Low levels of the Hulthén potential, bounded by tangent power laws

In the continuum in three dimensions, H = −½∇² + V(r) in atomic units, with V(r) = −0.1/(e^(0.1r) − 1). A level (n,ℓ) has n radial nodes and angular momentum ℓ. Bound (0,0), (0,1), (1,0), (0,2), (1,1), (2,0), (2,1) and (3,0), with errors relative to each level's binding energy.

Bounds are rounded outwards (lower ones down, upper ones up). Errors and gaps come from the printed numbers.

Here V′ = 0.01e^(0.1r)/(e^(0.1r) − 1)² is positive, and V″ = 0.001(e^(0.1r) − 2e^(0.2r)/(e^(0.1r) − 1))/(e^(0.1r) − 1)². If V is a convex function of h(r), each tangent c + a h lies below V and bounds every level from below, by min–max. Concavity gives upper bounds. Any contact radius t is valid. The tables round the best t, and give the tangent's a and c, the level in the potential a h, and the bound that results. Errors are measured from the middle of the node count's intervals, in the last table.

For h = −1/r, rV″ + 2V′ = 0.001(20 + r)e^(0.1r)/(e^(0.1r) − 1)² − 0.002r e^(0.2r)/(e^(0.1r) − 1)³ is negative, so V is concave in h. Then a = 0.01t²e^(0.1t)/(e^(0.1t) − 1)² and c = 0.01t e^(0.1t)/(e^(0.1t) − 1)² − 0.1/(e^(0.1t) − 1). The Coulomb levels give E ≤ c − 0.5a²/N², with N = n + ℓ + 1. This is best where t³V′ = 0.01t³e^(0.1t)/(e^(0.1t) − 1)² equals N².
level | N | t | a | c | level of a h | upper | error
(0,0) | 1 | 1 | 0.999167 | 0.048334 | −0.499167 | −0.45083 | 0.093%
(0,1) | 2 | 4.1 | 0.986109 | 0.043205 | −0.121551 | −0.07834 | 1.1%
(1,0) | 2 | 4.1 | 0.98611 | 0.04320 | −0.12155 | −0.0783 | 2.1%
(0,2) | 3 | 9.7 | 0.9251 | 0.03432 | −0.04755 | −0.0132 | 8.9%
(1,1) | 3 | 9.7 | 0.9251 | 0.03432 | −0.04755 | −0.0132 | 18%
(2,0) | 3 | 9.7 | 0.9251 | 0.03432 | −0.04755 | −0.0132 | 21%
No tangent was found that puts (2,1) or (3,0) appreciably below the threshold.

From below, V ≥ −1/r gives E ≥ −0.5/N²: −0.500 for (0,0), −0.1250 for (0,1), −0.1250 for (1,0), −0.0556 for (0,2), −0.0556 for (1,1), −0.0556 for (2,0), −0.0313 for (2,1) and −0.0313 for (3,0).

A validated node count gives the true levels. They are shown with the gap between the best bounds above (or the threshold, for want of an upper one), the uncertified mean radius, and the local power 1 + rV″/V′ there:
level | E between | envelope gap | ⟨r⟩ | power
(0,0) | −0.451251 and −0.451249 | 11% | 1.50 | −1.00
(0,1) | −0.079180 and −0.079179 | 59% | 5.10 | −1.04
(1,0) | −0.080001 and −0.079999 | 58% | 6.11 | −1.06
(0,2) | −0.01449 and −0.01448 | 293% | 11.7 | −1.22
(1,1) | −0.016054 and −0.016053 | 264% | 13.9 | −1.31
(2,0) | −0.016806 and −0.016805 | 252% | 14.8 | −1.35
(2,1) | −0.0007550 and −0.0007549 | 4150% | 37.1 | −2.90
(3,0) | −0.001251 and −0.001249 | 2500% | 36.4 | −2.84

Of the seven steps between these levels in order of energy, the envelopes prove (0,0) < (1,0) and (0,1) < (2,0). Concavity in −1/r itself (Baumgartner–Grosse–Martin) puts (1,0) below (0,1), (1,1) below (0,2), (2,0) below (1,1) and (3,0) below (2,1), in fact by 0.00082, 0.0016, 0.00075 and 0.00050.